The critical coupling of a finite-range well in four dimensions

(a) A particle in four dimensions has H = p² − λv, with ħ = 1, v = 1/r for r < 1 and v = 0 beyond. Enclose the coupling λ₁ above which it has a negative level.
(b) Enclose the coupling λ₁ above which it has a negative level with angular momentum ℓ = 1. The rest is as in (a).
(c) Enclose the coupling λ₁ above which it has a negative level with angular momentum ℓ = 2. The rest is as in (a).

Bounds are rounded outwards (lower ones down, upper ones up), and β is rounded up. Gaps and percentages come from the rounded numbers as printed.

(a) The lowest state f is radial. Here ∇²f = f″ + 3f′/r, with weight r³. At zero energy f ∝ 1/r² outside, so f′(1) = −2f(1). Let G invert f ↦ −∇²f; here Grⁿ = ((n + 4)/2 − rⁿ⁺²)/((n + 2)(n + 4)). Then 1/λ₁ is the top eigenvalue of the positive Birman–Schwinger operator K = Gv. The trace of K is (Gv)(0) = 1/2, so λ₁ ≥ 2.

For f > 0 and g = Kf, −∇²g = vf, so Barta's inequality and the Rayleigh quotient of g give inf f/g ≤ λ₁ ≤ ∫vfg/∫vg². Integrals use ∫rⁿ = 1/(n + 4) with the weight.

With f = 2 − r², vf = 2/r − r and g = (1/30)h, where h = 25 − 20r + 2r³.
  (25 − 20r + 2r³)(f/g − 12/5) = 48r − 30r² − 24r³/5 = r(1 − r)(174/5 + 24r/5) + 66r/5 ≥ 0
  ∫vfh = 50/3 − 10 − 5 + 4 − 1/4 = 65/12
  ∫vh² = 625/3 − 250 + 80 + 50/3 − 80/7 + 4/9 = 2773/63
So λ₁ ≥ 12/5 = 2.4 and λ₁ ≤ 30·(65/12)/(2773/63) = 20475/5546 < 3.6919.

With f = 25 − 20r + 2r³, vf = 25/r − 20 + 2r² and g = (1/12)h, where h = 93 − 100r + 30r² − r⁴.
  (93 − 100r + 30r² − r⁴)(f/g − 100/31) = 2560r/31 − 3000r²/31 + 24r³ + 100r⁴/31 = r(1 − r)[(1 − r)(944/31 + 100r/31) + 1212/31] + 404r/31 ≥ 0
  ∫vfh = 775 − 1090 + 550 − 69 − 225/7 + 10 − 1/5 = 5028/35
  ∫vh² = 2883 − 4650 + 3116 − 1000 + 102 + 25 − 20/3 + 1/11 = 15491/33
So λ₁ ≥ 100/31 > 3.2258 and λ₁ ≤ 12·(5028/35)/(15491/33) < 3.6724.

By the trace, K's other eigenvalues are at most 1/2 − 542185/1991088 ≤ 0.23 = β. This f has ∫vf² = 625/3 − 250 + 80 + 50/3 − 80/7 + 4/9 = 2773/63, and Temple's inequality for K gives λ₁ ≥ (∫vfg − β∫vf²)/(∫vg² − β∫vfg) = (419/35 − 0.23·(2773/63))/(15491/4752 − 0.23·(419/35)) > 3.6484.

So 3.6484 ≤ λ₁ ≤ 3.6724, a gap of 0.65% of λ₁ itself. Numerically (uncertified) λ₁ ≈ 3.67049. On the same scale the lower bounds 2.0000, 2.4000, 3.2258 and 3.6484 miss it by 46%, 35%, 12% and 0.60%, and the upper bounds 3.6919 and 3.6724 by 0.58% and 0.052%.

(b) Writing ψ = rYf(r), with Y a spherical harmonic, makes f a radial function in 6 dimensions, with ∇²f = f″ + 5f′/r and weight r⁵. At zero energy f ∝ 1/r⁴ outside, so f′(1) = −4f(1). Let G invert f ↦ −∇²f; here Grⁿ = ((n + 6)/4 − rⁿ⁺²)/((n + 2)(n + 6)). The trace of K is (Gv)(0) = 1/4, so λ₁ ≥ 4.

Integrals use ∫rⁿ = 1/(n + 6) with the weight.

With f = 3 − 2r², vf = 3/r − 2r and g = (1/420)h, where h = 245 − 252r + 40r³.
  (245 − 252r + 40r³)(f/g − 41/8) = 35/8 + 2583r/2 − 840r² − 205r³ = r(1 − r)(1045 + 205r) + 493r/2 + 35/8 ≥ 0
  ∫vfh = 147 − 126 − 70 + 78 − 8 = 21
  ∫vh² = 12005 − 20580 + 9072 + 2450 − 2240 + 1600/11 = 9377/11
So λ₁ ≥ 41/8 = 5.125 and λ₁ ≤ 420·21/(9377/11) = 97020/9377 < 10.347.

With f = 245 − 252r + 40r³, vf = 245/r − 252 + 40r² and g = (1/4)h, where h = 129 − 196r + 84r² − 5r⁴.
  (129 − 196r + 84r² − 5r⁴)(f/g − 15/2) = 25/2 + 462r − 630r² + 160r³ + 75r⁴/2 = r(1 − r)[(1 − r)(235 + 75r/2) + 395/2] + 59r/2 + 25/2 ≥ 0
  ∫vfh = 6321 − 40264/3 + 9996 − 2001 − 9065/9 + 462 − 50/3 = 2995/9
  ∫vh² = 16641/5 − 8428 + 8584 − 4116 + 1922/3 + 196 − 840/11 + 25/13 = 279764/2145
So λ₁ ≥ 15/2 = 7.5 and λ₁ ≤ 4·(2995/9)/(279764/2145) < 10.206.

So 7.500 ≤ λ₁ ≤ 10.206, a gap of 27% of λ₁ itself. Numerically (uncertified) λ₁ ≈ 10.1766. On the same scale the lower bounds 4.000, 5.125 and 7.500 miss it by 61%, 50% and 26%, and the upper bounds 10.347 and 10.206 by 1.7% and 0.29%.

(c) Writing ψ = r²Yf(r), with Y a spherical harmonic, makes f a radial function in 8 dimensions, with ∇²f = f″ + 7f′/r and weight r⁷. At zero energy f ∝ 1/r⁶ outside, so f′(1) = −6f(1). Let G invert f ↦ −∇²f; here Grⁿ = ((n + 8)/6 − rⁿ⁺²)/((n + 2)(n + 8)). The trace of K is (Gv)(0) = 1/6, so λ₁ ≥ 6.

Integrals use ∫rⁿ = 1/(n + 8) with the weight.

With f = 4 − 3r², vf = 4/r − 3r and g = (1/126)h, where h = 63 − 72r + 14r³.
  (63 − 72r + 14r³)(f/g − 8) = 576r − 378r² − 112r³ = r(1 − r)(490 + 112r) + 86r ≥ 0
  ∫vfh = 36 − 36 − 21 + 136/5 − 7/2 = 27/10
  ∫vh² = 567 − 1134 + 576 + 882/5 − 2016/11 + 196/13 = 12301/715
So λ₁ ≥ 8 and λ₁ ≤ 126·(27/10)/(12301/715) < 19.78.

With f = 63 − 72r + 14r³, vf = 63/r − 72 + 14r² and g = (1/60)h, where h = 305 − 540r + 270r² − 21r⁴.
  (305 − 540r + 270r² − 21r⁴)(f/g − 37/3) = 55/3 + 2340r − 3330r² + 840r³ + 259r⁴ = r(1 − r)[(1 − r)(1358 + 259r) + 873] + 109r + 55/3 ≥ 0
  ∫vfh = 2745 − 13995/2 + 6210 − 1517 − 8883/11 + 441 − 21 = 1165/22
  ∫vh² = 93025/7 − 41175 + 50700 − 29160 + 60090/11 + 1890 − 11340/13 + 147/5 = 821347/5005
So λ₁ ≥ 37/3 > 12.33 and λ₁ ≤ 60·(1165/22)/(821347/5005) < 19.37.

So 12.33 ≤ λ₁ ≤ 19.37, a gap of 37% of λ₁ itself. Numerically (uncertified) λ₁ ≈ 19.235. On the same scale the lower bounds 6.00, 8.00 and 12.33 miss it by 69%, 58% and 36%, and the upper bounds 19.78 and 19.37 by 2.8% and 0.70%.